LiHe₃⁷⁺ as a chain of two pairs: a lower bound from the local energy of a Jastrow function, built term by term from a shortlist

Two electrons move around these fixed nuclei, with positions (x, y, z) in bohr:
  1: charge 3 at (0, 0, −0.878)
  2: charge 2 at (0, 0, −0.078)
  3: charge 2 at (0, 0, 1.122)
  4: charge 2 at (0, 0, 1.922)
E is the ground-state energy. In atomic units, without the constant repulsion between the nuclei, H = −∇²/2 + V, where ∇ acts on the coordinates of both electrons, u is the distance between them, and V is 1/u plus the sum over electrons and nuclei of −(charge)/(distance). Write Δ for ∇².
A variational calculation with many Gaussians gives −16.825, a little above E (computed). The task is to prove a lower bound without a basis set.

Terms that are alike share a coefficient, and are written as sums:
  Σ is over all the nuclei
  Σ_A is over nucleus 1
  Σ_B is over nucleus 2
  Σ_C is over nucleus 3
  Σ_D is over nucleus 4
  Σ_K is over the pair (1, 2), 0.80 apart
Inside a sum, a is an electron's distance from the first nucleus and b from the second. So |∇a| = 1 and Δa = 2/a, and c = ∇a·∇b is the cosine of the angle between the directions to the two nuclei. Also r² = x² + y² + z². A term for one electron stands for its sum over both.
Terms for both electrons depend on u and, inside a sum, on the electrons' distances a₁ and a₂ from the nucleus, on Hylleraas's coordinates s = a₁ + a₂ and t = a₁ − a₂, and on the scalar product h of their positions measured from it. In those terms p = a₁a₂, and c is instead h/p, the cosine of the angle between the electrons. Then
  |∇s|² = 2, |∇t|² = 2, |∇u|² = 2, |∇h|² = (s² + t²)/2, ∇s·∇t = 0, ∇s·∇u = s(1 − c)/u, ∇s·∇h = sc, ∇t·∇u = t(1 + c)/u, ∇t·∇h = −tc, ∇u·∇h = −u, Δs = 2s/p, Δt = −2t/p, Δu = 4/u, Δh = 0.
They may also use v = z/√(0.3 + r²), with a subscript for the electron.

The local energy of φ = exp(−S) is
  W = Hφ/φ = V + ΔS/2 − |∇S|²/2.
For any state ψ, integration by parts gives ⟨ψ|H − W|ψ⟩ = ∫|∇ψ − ψ∇φ/φ|²/2 ≥ 0, so E ≥ inf W (Barta's inequality). Here S must be finite inside the region. It may have cusps, but no kink across a surface, which would add a delta function to W. W is concave in the coefficients of S, so optimizing them is a convex problem with one constraint for each configuration, and only a few constraints are active. Adding a multiple of f to S changes W at the rate Δf/2 − ∇S·∇f. It can raise the best bound by at most its coefficient times the sum of these rates, weighted by the active constraints' Lagrange multipliers. Limits are for ε → 0⁺. Where W diverges, the constraint is that its leading coefficient is not negative, and the rates are those of that coefficient. The rates use the printed coefficients. Multipliers and optimized values are only computed. The multipliers add up to 1, apart from those where W diverges, and negligible ones are left out. “Proved” means that W ≥ the bound was verified for all configurations by interval arithmetic on boxes, with 1/r as a coordinate far away, and with each pole bounded through its coefficient. In six dimensions that is costly, so only the last S is proved. To keep it affordable, the optimization holds the coefficient of each pole at a nucleus above 0.036, and that of 1/u above 0.15. The proved bound is rounded down, and the gaps and the final percentage come from the printed energies.

Start with S = α Σ_A(a) + β Σ_B(a) + γ Σ_C(a) + δ Σ_D(a), a product of orbitals on all the nuclei. W's poles at the nuclei must not be negative, so α ≥ 3, β ≥ 2, γ ≥ 2 and δ ≥ 2. But far away all the ∇a are parallel, so |∇S|² tends to at least 162, and the best bound is only −81. S needs each cusp only near its own nucleus.

The first new term comes from a scan of logarithms and reciprocals of sums over the nuclei, with constants sized from the charges and the variational calculation. Every candidate in turn is added, with all the coefficients roughly optimized, and one is picked by how much of the gap to the computed E it closes, with a penalty for its length. The other candidates shown are sampled afterwards, favouring those that gain, but leaving out any that beat it or nearly tie.

Round 1. About 220 candidates are tried for a term ηf, including these:
  f = ln(Σ_A(exp(−6a)) + Σ_B(exp(−6a)) + 2 Σ_C(exp(−6a)) + Σ_D(exp(−6a))).
  f = ln(Σ(exp(−2.5a))), for which, with m for the sum, ∇m = Σ((−2.5 exp(−2.5a))∇a), Δm = Σ((6.25 − 5/a) exp(−2.5a)) and Δf = Δm/m − |∇m|²/m².
  f = ln(Σ_A(exp(−6a)) + Σ_B(exp(−6a)) + Σ_C(exp(−6a)) + 0.5 Σ_D(exp(−6a))).
With all the coefficients optimized again:
  f | best η | bound
  ln(Σ_A(exp(−6a)) + Σ_B(exp(−6a)) + 2 Σ_C(exp(−6a)) + Σ_D(exp(−6a))) | −0.32 | −21.9
  ln(Σ(exp(−2.5a))) | −1.1 | −17.9
  ln(Σ_A(exp(−6a)) + Σ_B(exp(−6a)) + Σ_C(exp(−6a)) + 0.5 Σ_D(exp(−6a))) | −0.32 | −21.9
Keep ln(Σ(exp(−2.5a))), so that S = α Σ_A(a) + β Σ_B(a) + γ Σ_C(a) + δ Σ_D(a) + η ln(Σ(exp(−2.5a))).
Refined further, the optimum has η ≈ −1.06, δ ≈ 0.333, γ ≈ 0.0619, β ≈ −0.127 and α ≈ 0.781, and before rounding gives inf W ≈ −17.93 (computed), which leaves a gap of 1.1 to the computed E.
At the optimum, the active constraints are:
  (1) electron 1 at (0, 0, −0.59), 0.29 from nucleus 1; electron 2 at (0, 0, 2.73), 0.81 from nucleus 4; u ≈ 3.3: multiplier 0.23
  (2) electron 1 at (0, 0, −1.09), 0.21 from nucleus 1; electron 2 at (0, 0, 0.36), 0.44 from nucleus 2; u ≈ 1.5: multiplier 0.22
  (3) electron 1 at (0, 0, 1.4), 0.28 from nucleus 3; electron 2 at (0, 0, −0.6), 0.28 from nucleus 1; u ≈ 2.0: multiplier 0.2
  (4) electron 1 at (0.03, 0, −0.54), 0.34 from nucleus 1; electron 2 at (−0.05, 0, −1.51), 0.63 from nucleus 1; u ≈ 0.97: multiplier 0.19
  (5) electron 1 at (−0.44, 0, −0.65), 0.50 from nucleus 1; electron 2 at (0.44, 0, −0.65), 0.50 from nucleus 1; u ≈ 0.88: multiplier 0.16

Later terms often gain nothing until others are there, so a larger search, which is not shown, first makes a shortlist. From about 330 simple terms, sized in the same way, it adds many to S, picking each to reduce the mean square of W's shortfall below a goal near the computed E. It then drops the least useful of them until nine are left, and repeats the adding and dropping twice more.
The later rounds go back to the S of round 1, and only decide in what order to add these terms, and when to stop. Each optimizes roughly with every unused one, then fully with the three that look best, and keeps the best of those. Their pairs are tried too, and the best pair is kept instead if it does clearly better and none of the three gains much alone. Only then are the pairs shown, without near-ties. A few other terms are drawn at random for comparison. They are never kept, and are left out if they nearly tie with the best of the three, or beat it.

Round 2. The shortlist has nine candidates for a term ζf, and these look best:
  f = Σ(h/(1 + s)³), Δf = Σ(−6hs/(p(1 + s)⁴) − 6sc/(1 + s)⁴ + 24h/(1 + s)⁵).
  f = ln(Σ_A(exp(−1.5a)) + Σ_B(exp(−1.5a)) + 0.2 Σ_C(exp(−1.5a)) + Σ_D(exp(−1.5a))).
  f = Σ(u/(1 + s)), Δf = Σ(4/(u(1 + s)) − 2s(1 − c)/(u(1 + s)²) − 2su/(p(1 + s)²) + 4u/(1 + s)³).
Others, for comparison:
  f = Σ_A(1/(0.05 + a²)), Δf = Σ_A(8a²/(0.05 + a²)³ − 6/(0.05 + a²)²).
  f = (v₁ − v₂)²/(0.5 + u).
  f = Σ_K(ab/(a + b)), Δf = Σ_K(2a/(b(a + b)) + 2b/(a(a + b)) + 2c/(a + b) − 2a(2 + c)/(a + b)² − 2b(2 + c)/(a + b)² + 4ab(1 + c)/(a + b)³).
With all the coefficients optimized again:
  f | rates at (1), (2), (3), (4), (5) | weighted sum | best ζ | bound
  Σ(h/(1 + s)³) | 0.073, 0.63, 0.10, 0.28, 0.53 | 0.31 | 0.47 | −17.83
  ln(Σ_A(exp(−1.5a)) + Σ_B(exp(−1.5a)) + 0.2 Σ_C(exp(−1.5a)) + Σ_D(exp(−1.5a))) | 1.0, −0.87, −5.2, 0.96, 2.0 | −0.50 | −0.68 | −17.78
  Σ(u/(1 + s)) | −1.2, −4.3, −1.1, −3.0, −4.2 | −2.7 | −0.077 | −17.80
  Σ_A(1/(0.05 + a²)) | 9.7, 53, 7.2, 39, 63 | 33 | 0.00069 | −17.92
  (v₁ − v₂)²/(0.5 + u) | −0.84, −5.8, −2.7, 0.51, 0.61 | −1.8 | −0.064 | −17.89
  Σ_K(ab/(a + b)) | −1.6, 0.65, −0.20, −1.4, −1.1 | −0.71 | −0.064 | −17.90
Keep ln(Σ_A(exp(−1.5a)) + Σ_B(exp(−1.5a)) + 0.2 Σ_C(exp(−1.5a)) + Σ_D(exp(−1.5a))), so that S = α Σ_A(a) + β Σ_B(a) + γ Σ_C(a) + δ Σ_D(a) + η ln(Σ(exp(−2.5a))) + ζ ln(Σ_A(exp(−1.5a)) + Σ_B(exp(−1.5a)) + 0.2 Σ_C(exp(−1.5a)) + Σ_D(exp(−1.5a))).
Refined further, the optimum has ζ ≈ −0.667, η ≈ −0.738, δ ≈ 0.0742, γ ≈ 0.28, β ≈ −0.236 and α ≈ 0.673, and before rounding gives inf W ≈ −17.78 (computed), which leaves a gap of 0.96.
At the optimum, the active constraints are:
  (1) electron 1 at (−0.44, 0, −0.72), 0.47 from nucleus 1; electron 2 at (0.45, 0, −0.71), 0.48 from nucleus 1; u ≈ 0.89: multiplier 0.72
  (2) electron 1 at (−0.13, 0, −0.7), 0.22 from nucleus 1; electron 2 at (0.24, 0, 1.27), 0.28 from nucleus 3; u ≈ 2.0: multiplier 0.18
  (3) electron 1 at (0, 0, −1.01), 0.13 from nucleus 1; electron 2 at (0.23, 0, 1.28), 0.28 from nucleus 3; u ≈ 2.3: multiplier 0.1
  (4) electron 1 at (ε, 0, −0.078), on nucleus 2; electron 2 at (0.02, 0, −1.42), 0.54 from nucleus 1; u ≈ 1.3: εW → β − 2.1η − 1.08ζ − 2 (to three digits), multiplier 0.58

Round 3. The shortlist has eight candidates for a term κf, and these look best:
  f = Σ(h/(1 + s)³).
  f = ln(Σ_A(exp(−4a)) + Σ_B(exp(−4a)) + Σ_C(exp(−4a)) + 5 Σ_D(exp(−4a))).
  f = Σ(u/(1 + s)).
Others, for comparison:
  f = Σ_C(ln(0.5 + a²)), Δf = Σ_C(6/(0.5 + a²) − 4a²/(0.5 + a²)²).
  f = Σ(h/(2 + s)³), Δf = Σ(−6hs/(p(2 + s)⁴) − 6sc/(2 + s)⁴ + 24h/(2 + s)⁵).
With all the coefficients optimized again:
  f | rates at (1), (2), (3), (4) | weighted sum | best κ | bound
  Σ(h/(1 + s)³) | 0.57, 0.084, 0.45, 0 | 0.47 | 0.28 | −17.68
  ln(Σ_A(exp(−4a)) + Σ_B(exp(−4a)) + Σ_C(exp(−4a)) + 5 Σ_D(exp(−4a))) | 8.2, −7.6, −16, −3.8 | 0.73 | 0.038 | −17.76
  Σ(u/(1 + s)) | −4.3, −0.87, −3.8, −0.24 | −3.8 | −0.066 | −17.65
  Σ_C(ln(0.5 + a²)) | −0.90, 4.0, −0.038, 0 | 0.068 | no gain (meaning under about 1% of what is left to gain)
  Σ(h/(2 + s)³) | 0.18, 0.028, 0.21, 0 | 0.16 | 0.93 | −17.69
Keep Σ(u/(1 + s)), so that S = α Σ_A(a) + β Σ_B(a) + γ Σ_C(a) + δ Σ_D(a) + η ln(Σ(exp(−2.5a))) + ζ ln(Σ_A(exp(−1.5a)) + Σ_B(exp(−1.5a)) + 0.2 Σ_C(exp(−1.5a)) + Σ_D(exp(−1.5a))) + κ Σ(u/(1 + s)).
Refined further, the optimum has κ ≈ −0.0658, ζ ≈ −0.537, η ≈ −0.794, δ ≈ 0.251, γ ≈ 0.146, β ≈ −0.211 and α ≈ 0.725, and before rounding gives inf W ≈ −17.65 (computed), which leaves a gap of 0.83.
At the optimum, the active constraints are:
  (1) electron 1 at (0.19, 0, −0.69), 0.27 from nucleus 1; electron 2 at (0.28, 0, 1.26), 0.31 from nucleus 3; u ≈ 2.0: multiplier 0.504
  (2) electron 1 at (0.17, 0, −0.67), 0.27 from nucleus 1; electron 2 at (0.08, 0, 2.84), 0.92 from nucleus 4; u ≈ 3.5: multiplier 0.43
  (3) electron 1 at (0, 0, −1.03), 0.15 from nucleus 1; electron 2 at (0, 0, −2.22), 1.3 from nucleus 1; u ≈ 1.2: multiplier 0.06
  (4) electron 1 at (0, 0, −1.06), 0.18 from nucleus 1; electron 2 at (0.01, 0, 2.84), 0.92 from nucleus 4; u ≈ 3.9: multiplier 0.006
  (5) electron 1 at (ε, 0, −0.078), on nucleus 2; electron 2 at (1/ε, 0, −0.1/ε), far away: εW → β − 2.1η − 1.08ζ − 2 (to three digits), multiplier 0.098
  (6) electron 1 at (ε, 0, 1.122), on nucleus 3; electron 2 at (0.9/ε, 0, 0.4/ε), far away: εW → γ − 2.1η − 0.419ζ − 2 (to three digits), multiplier 0.028

Round 4. The shortlist has seven candidates for a term νf, and these look best:
  f = Σ_A(t²/(0.5 + u)²), Δf = Σ_A(4/(0.5 + u)² − 4t²/(p(0.5 + u)²) − 8t²(2 + c)/(u(0.5 + u)³) + 12t²/(0.5 + u)⁴).
  f = Σ_A(ln(0.5 + a²)), Δf = Σ_A(6/(0.5 + a²) − 4a²/(0.5 + a²)²).
  f = Σ(t²/(0.5 + u)²), Δf = Σ(4/(0.5 + u)² − 4t²/(p(0.5 + u)²) − 8t²(2 + c)/(u(0.5 + u)³) + 12t²/(0.5 + u)⁴).
Another, for comparison:
  f = Σ_B(ln(0.1 + a)), Δf = Σ_B(2/(a(0.1 + a)) − 1/(0.1 + a)²).
With all the coefficients optimized again:
  f | rates at (1), (2), (3), (4), (5), (6) | weighted sum | best ν | bound
  Σ_A(t²/(0.5 + u)²) | −1.8, −1.4, −6.0, 0.41, 0, 0 | −1.9 | −0.060 | −17.60
  Σ_A(ln(0.5 + a²)) | 2.5, 1.2, −0.28, 1.0, 0, 0 | 1.8 | 0.078 | −17.58
  Σ(t²/(0.5 + u)²) | −2.6, −0.99, −10, 1.9, 0, 0 | −2.3 | −0.044 | −17.59
  Σ_B(ln(0.1 + a)) | 1.1, 0.69, −4.6, −4.1, 10, 0 | 1.5 | 0.061 | −17.61
Some pairs, as νf + τg:
  f | g | best ν, τ | bound
  Σ_A(ln(0.5 + a²)) | Σ(t²/(0.5 + u)²) | 0.059, −0.030 | −17.54
  Σ(t²/(0.5 + u)²) | Σ_A(t²/(0.5 + u)²) | −0.024, −0.073 | −17.56
Keep Σ_A(ln(0.5 + a²)) and Σ(t²/(0.5 + u)²), so that S = α Σ_A(a) + β Σ_B(a) + γ Σ_C(a) + δ Σ_D(a) + η ln(Σ(exp(−2.5a))) + ζ ln(Σ_A(exp(−1.5a)) + Σ_B(exp(−1.5a)) + 0.2 Σ_C(exp(−1.5a)) + Σ_D(exp(−1.5a))) + κ Σ(u/(1 + s)) + ν Σ_A(ln(0.5 + a²)) + τ Σ(t²/(0.5 + u)²).
Refined further, the optimum has τ ≈ −0.0295, ν ≈ 0.0577, κ ≈ −0.0928, ζ ≈ −0.298, η ≈ −0.893, δ ≈ 0.346, γ ≈ 0.0376, β ≈ −0.161 and α ≈ 0.745, and before rounding gives inf W ≈ −17.54 (computed), which leaves a gap of 0.72.
At the optimum, the active constraints with the largest multipliers, apart from those where W diverges, are:
  (1) electron 1 at (0.24, 0, −0.73), 0.28 from nucleus 1; electron 2 at (0.83, 0, 0.13), 0.86 from nucleus 2; u ≈ 1.0: multiplier 0.47
  (2) electron 1 at (0.5, 0, −0.67), 0.54 from nucleus 1; electron 2 at (−0.45, 0.21, −0.67), 0.54 from nucleus 1; u ≈ 0.97: multiplier 0.31
  (3) electron 1 at (0.12, 0, −1.07), 0.23 from nucleus 1; electron 2 at (1.07, 0, −0.7), 1.1 from nucleus 1; u ≈ 1.0: multiplier 0.09
  (4) electron 1 at (0.22, 0, −0.69), 0.29 from nucleus 1; electron 2 at (0.07, 0, 0.38), 0.46 from nucleus 2; u ≈ 1.1: multiplier 0.07

Round 5. The shortlist has five candidates for a term ξf, and these look best:
  f = Σ_K(ln(0.05 + ab)), Δf = Σ_K(2a/(b(0.05 + ab)) + 2b/(a(0.05 + ab)) + 2c/(0.05 + ab) − a²/(0.05 + ab)² − b²/(0.05 + ab)² − 2abc/(0.05 + ab)²).
  f = Σ_A(t²/(0.5 + u)²).
  f = Σ(h/(1 + s)³).
Others, for comparison:
  f = z/(0.5 + r²)², Δf = 24r²z/(0.5 + r²)⁴ − 20z/(0.5 + r²)³.
  f = z/(0.2 + r²)², Δf = 24r²z/(0.2 + r²)⁴ − 20z/(0.2 + r²)³.
With all the coefficients optimized again:
  f | best ξ | bound
  Σ_K(ln(0.05 + ab)) | 0.012 | −17.42
  Σ_A(t²/(0.5 + u)²) | −0.042 | −17.51
  Σ(h/(1 + s)³) | −0.92 | −17.50
  z/(0.5 + r²)² | no gain
  z/(0.2 + r²)² | −0.0053 | −17.53
Keep Σ_K(ln(0.05 + ab)), so that S = α Σ_A(a) + β Σ_B(a) + γ Σ_C(a) + δ Σ_D(a) + η ln(Σ(exp(−2.5a))) + ζ ln(Σ_A(exp(−1.5a)) + Σ_B(exp(−1.5a)) + 0.2 Σ_C(exp(−1.5a)) + Σ_D(exp(−1.5a))) + κ Σ(u/(1 + s)) + ν Σ_A(ln(0.5 + a²)) + τ Σ(t²/(0.5 + u)²) + ξ Σ_K(ln(0.05 + ab)).
Refined further, the optimum has ξ ≈ 0.0118, τ ≈ −0.0468, ν ≈ 0.171, κ ≈ −0.109, ζ ≈ −0.379, η ≈ −0.812, δ ≈ 0.272, γ ≈ 0.174, β ≈ −0.266 and α ≈ 0.683, and before rounding gives inf W ≈ −17.42 (computed), which leaves a gap of 0.60.
At the optimum, the active constraints with the largest multipliers are:
  (1) electron 1 at (−0.15, 0.56, −0.7), 0.61 from nucleus 1; electron 2 at (0.58, 0, −0.7), 0.61 from nucleus 1; u ≈ 0.92: multiplier 0.31
  (2) electron 1 at (0.04, 0, −0.69), 0.19 from nucleus 1; electron 2 at (0.56, 0, −0.12), 0.56 from nucleus 2; u ≈ 0.77: multiplier 0.23
  (3) electron 1 at (0.24, 0, −0.65), 0.33 from nucleus 1; electron 2 at (0.3, 0, 1.29), 0.34 from nucleus 3; u ≈ 1.9: multiplier 0.23
  (4) electron 1 at (0.06, 0, −1.02), 0.15 from nucleus 1; electron 2 at (0.91, 0, −0.94), 0.91 from nucleus 1; u ≈ 0.85: multiplier 0.17

Round 6. The shortlist has four candidates for a term θf, and these look best:
  f = ln(Σ_A(exp(−4a)) + Σ_B(exp(−4a)) + Σ_C(exp(−4a)) + 0.1 Σ_D(exp(−4a))).
  f = Σ_A(t²/(0.5 + u)²).
  f = Σ(h/(1 + s)³).
Others, for comparison:
  f = ln(Σ_A(exp(−4a)) + Σ_B(exp(−4a)) + 30 Σ_C(exp(−4a)) + Σ_D(exp(−4a))).
  f = Σ(h²/(2 + s)⁴), Δf = Σ((s² + t²)/(2 + s)⁴ − 8h²s/(p(2 + s)⁵) − 16hsc/(2 + s)⁵ + 40h²/(2 + s)⁶).
With all the coefficients optimized again:
  f | best θ | bound
  ln(Σ_A(exp(−4a)) + Σ_B(exp(−4a)) + Σ_C(exp(−4a)) + 0.1 Σ_D(exp(−4a))) | −0.062 | −17.40
  Σ_A(t²/(0.5 + u)²) | −0.059 | −17.35
  Σ(h/(1 + s)³) | −0.74 | −17.37
  ln(Σ_A(exp(−4a)) + Σ_B(exp(−4a)) + 30 Σ_C(exp(−4a)) + Σ_D(exp(−4a))) | 0.018 | −17.41
  Σ(h²/(2 + s)⁴) | no gain
Keep Σ_A(t²/(0.5 + u)²), so that S = α Σ_A(a) + β Σ_B(a) + γ Σ_C(a) + δ Σ_D(a) + η ln(Σ(exp(−2.5a))) + ζ ln(Σ_A(exp(−1.5a)) + Σ_B(exp(−1.5a)) + 0.2 Σ_C(exp(−1.5a)) + Σ_D(exp(−1.5a))) + κ Σ(u/(1 + s)) + ν Σ_A(ln(0.5 + a²)) + τ Σ(t²/(0.5 + u)²) + ξ Σ_K(ln(0.05 + ab)) + θ Σ_A(t²/(0.5 + u)²).
Refined further, the optimum has θ ≈ −0.0596, ξ ≈ 0.0149, τ ≈ −0.0356, ν ≈ 0.214, κ ≈ −0.135, ζ ≈ −0.285, η ≈ −0.853, δ ≈ 0.348, γ ≈ 0.127, β ≈ −0.263 and α ≈ 0.609, and before rounding gives inf W ≈ −17.35 (computed), which leaves a gap of 0.53.
At the optimum, the active constraints with the largest multipliers are:
  (1) electron 1 at (0.36, 0, 1.28), 0.39 from nucleus 3; electron 2 at (0.39, 0, −0.67), 0.44 from nucleus 1; u ≈ 2.0: multiplier 0.4
  (2) electron 1 at (0, 0.48, −0.61), 0.55 from nucleus 1; electron 2 at (0.48, 0, −0.59), 0.56 from nucleus 1; u ≈ 0.68: multiplier 0.28
  (3) electron 1 at (0.116, 0, −0.031), 0.13 from nucleus 2; electron 2 at (0.494, 0, −0.789), 0.50 from nucleus 1; u ≈ 0.85: multiplier 0.12
  (4) electron 1 at (0.03, 0, −1.01), 0.14 from nucleus 1; electron 2 at (0.87, 0, −0.88), 0.87 from nucleus 1; u ≈ 0.85: multiplier 0.08

Round 7. The shortlist has three candidates for a term ωf:
  f = ln(Σ_A(exp(−4a)) + Σ_B(exp(−4a)) + Σ_C(exp(−4a)) + 5 Σ_D(exp(−4a))).
  f = Σ(h/(1 + s)³).
  f = ln(Σ_A(exp(−4a)) + Σ_B(exp(−4a)) + Σ_C(exp(−4a)) + 0.1 Σ_D(exp(−4a))).
Others, for comparison:
  f = z/(0.5 + r²)².
  f = Σ(t²u/(0.5 + s)³), Δf = Σ(4t²(2 + c)/(u(0.5 + s)³) + 4u/(0.5 + s)³ − 4t²u/(p(0.5 + s)³) + 6st²(c − 1)/(u(0.5 + s)⁴) − 6st²u/(p(0.5 + s)⁴) + 24t²u/(0.5 + s)⁵).
With all the coefficients optimized again:
  f | best ω | bound
  ln(Σ_A(exp(−4a)) + Σ_B(exp(−4a)) + Σ_C(exp(−4a)) + 5 Σ_D(exp(−4a))) | 0.034 | −17.34
  Σ(h/(1 + s)³) | −0.55 | −17.33
  ln(Σ_A(exp(−4a)) + Σ_B(exp(−4a)) + Σ_C(exp(−4a)) + 0.1 Σ_D(exp(−4a))) | −0.064 | −17.34
  z/(0.5 + r²)² | no gain
  Σ(t²u/(0.5 + s)³) | no gain
Some pairs, as ωf + σg:
  f | g | best ω, σ | bound
  Σ(h/(1 + s)³) | ln(Σ_A(exp(−4a)) + Σ_B(exp(−4a)) + Σ_C(exp(−4a)) + 5 Σ_D(exp(−4a))) | −0.48, 0.036 | −17.31
  Σ(h/(1 + s)³) | ln(Σ_A(exp(−4a)) + Σ_B(exp(−4a)) + Σ_C(exp(−4a)) + 0.1 Σ_D(exp(−4a))) | −0.70, −0.081 | −17.29
  ln(Σ_A(exp(−4a)) + Σ_B(exp(−4a)) + Σ_C(exp(−4a)) + 5 Σ_D(exp(−4a))) | ln(Σ_A(exp(−4a)) + Σ_B(exp(−4a)) + Σ_C(exp(−4a)) + 0.1 Σ_D(exp(−4a))) | 0.080, −0.11 | −17.30
Keep Σ(h/(1 + s)³) and ln(Σ_A(exp(−4a)) + Σ_B(exp(−4a)) + Σ_C(exp(−4a)) + 0.1 Σ_D(exp(−4a))), so that S = α Σ_A(a) + β Σ_B(a) + γ Σ_C(a) + δ Σ_D(a) + η ln(Σ(exp(−2.5a))) + ζ ln(Σ_A(exp(−1.5a)) + Σ_B(exp(−1.5a)) + 0.2 Σ_C(exp(−1.5a)) + Σ_D(exp(−1.5a))) + κ Σ(u/(1 + s)) + ν Σ_A(ln(0.5 + a²)) + τ Σ(t²/(0.5 + u)²) + ξ Σ_K(ln(0.05 + ab)) + θ Σ_A(t²/(0.5 + u)²) + ω Σ(h/(1 + s)³) + σ ln(Σ_A(exp(−4a)) + Σ_B(exp(−4a)) + Σ_C(exp(−4a)) + 0.1 Σ_D(exp(−4a))).
Refined further, the optimum has σ ≈ −0.0846, ω ≈ −0.666, θ ≈ −0.0663, ξ ≈ 0.0192, τ ≈ −0.0312, ν ≈ 0.227, κ ≈ −0.224, ζ ≈ −0.577, η ≈ −0.54, δ ≈ 0.141, γ ≈ 0.327, β ≈ −0.273 and α ≈ 0.606, and before rounding gives inf W ≈ −17.29 (computed), which leaves a gap of 0.47.
At the optimum, the active constraints with the largest multipliers, apart from those where W diverges, are:
  (1) electron 1 at (0.42, 0, 1.25), 0.44 from nucleus 3; electron 2 at (0.46, 0, −0.64), 0.52 from nucleus 1; u ≈ 1.9: multiplier 0.468
  (2) electron 1 at (−0.01, 0, −1.43), 0.55 from nucleus 1; electron 2 at (0.63, 0, −0.47), 0.74 from nucleus 2; u ≈ 1.2: multiplier 0.14
  (3) electron 1 at (0.007, 0, −0.984), 0.11 from nucleus 1; electron 2 at (0.396, 0, 1.269), 0.42 from nucleus 3; u ≈ 2.3: multiplier 0.12
  (4) electron 1 at (0.25, 0, −0.6), 0.37 from nucleus 1; electron 2 at (−0.19, 0, 0.45), 0.56 from nucleus 2; u ≈ 1.1: multiplier 0.11

Round 8. The shortlist has one candidate for a term λf:
  f = ln(Σ_A(exp(−4a)) + Σ_B(exp(−4a)) + Σ_C(exp(−4a)) + 5 Σ_D(exp(−4a))).
Others, for comparison:
  f = Σ_K(ln(0.5 + ab)), Δf = Σ_K(2a/(b(0.5 + ab)) + 2b/(a(0.5 + ab)) + 2c/(0.5 + ab) − a²/(0.5 + ab)² − b²/(0.5 + ab)² − 2abc/(0.5 + ab)²).
  f = Σ_B(t²/(2 + s)²), Δf = Σ_B(4/(2 + s)² − 4t²/(p(2 + s)²) − 4st²/(p(2 + s)³) + 12t²/(2 + s)⁴).
  f = Σ_B(1/(0.5 + s)), Δf = Σ_B(4/(0.5 + s)³ − 2s/(p(0.5 + s)²)).
With all the coefficients optimized again:
  f | best λ | bound
  ln(Σ_A(exp(−4a)) + Σ_B(exp(−4a)) + Σ_C(exp(−4a)) + 5 Σ_D(exp(−4a))) | 0.096 | −17.25
  Σ_K(ln(0.5 + ab)) | 0.053 | −17.28
  Σ_B(t²/(2 + s)²) | 0.091 | −17.28
  Σ_B(1/(0.5 + s)) | −0.041 | −17.28
Keep ln(Σ_A(exp(−4a)) + Σ_B(exp(−4a)) + Σ_C(exp(−4a)) + 5 Σ_D(exp(−4a))), so that S = α Σ_A(a) + β Σ_B(a) + γ Σ_C(a) + δ Σ_D(a) + η ln(Σ(exp(−2.5a))) + ζ ln(Σ_A(exp(−1.5a)) + Σ_B(exp(−1.5a)) + 0.2 Σ_C(exp(−1.5a)) + Σ_D(exp(−1.5a))) + κ Σ(u/(1 + s)) + ν Σ_A(ln(0.5 + a²)) + τ Σ(t²/(0.5 + u)²) + ξ Σ_K(ln(0.05 + ab)) + θ Σ_A(t²/(0.5 + u)²) + ω Σ(h/(1 + s)³) + σ ln(Σ_A(exp(−4a)) + Σ_B(exp(−4a)) + Σ_C(exp(−4a)) + 0.1 Σ_D(exp(−4a))) + λ ln(Σ_A(exp(−4a)) + Σ_B(exp(−4a)) + Σ_C(exp(−4a)) + 5 Σ_D(exp(−4a))).
Refined further, the optimum has λ ≈ 0.094, σ ≈ −0.147, ω ≈ −0.592, θ ≈ −0.0954, ξ ≈ 0.0169, τ ≈ −0.0194, ν ≈ 0.221, κ ≈ −0.208, ζ ≈ −0.73, η ≈ −0.558, δ ≈ 0.128, γ ≈ 0.29, β ≈ −0.306 and α ≈ 0.517, and before rounding gives inf W ≈ −17.25 (computed), which leaves a gap of 0.43.

With the coefficients rounded one at a time, optimizing the rest again, and with room left for the interval arithmetic,
  S = 0.52 Σ_A(a) − 0.286 Σ_B(a) + 0.3 Σ_C(a) + 0.1 Σ_D(a) − 0.57 ln(Σ(exp(−2.5a))) − 0.7 ln(Σ_A(exp(−1.5a)) + Σ_B(exp(−1.5a)) + 0.2 Σ_C(exp(−1.5a)) + Σ_D(exp(−1.5a))) − 0.21 Σ(u/(1 + s)) + 0.23 Σ_A(ln(0.5 + a²)) − 0.02 Σ(t²/(0.5 + u)²) + 0.02 Σ_K(ln(0.05 + ab)) − 0.09 Σ_A(t²/(0.5 + u)²) − 0.6 Σ(h/(1 + s)³) − 0.14 ln(Σ_A(exp(−4a)) + Σ_B(exp(−4a)) + Σ_C(exp(−4a)) + 0.1 Σ_D(exp(−4a))) + 0.09 ln(Σ_A(exp(−4a)) + Σ_B(exp(−4a)) + Σ_C(exp(−4a)) + 5 Σ_D(exp(−4a)))
is proved to give E ≥ −17.39. Less room was tried first, but a trial run of the proof failed or looked too costly. Without the electrons' repulsion the energy would be −18.344 (computed), so the bound recovers about 63% of what the repulsion adds.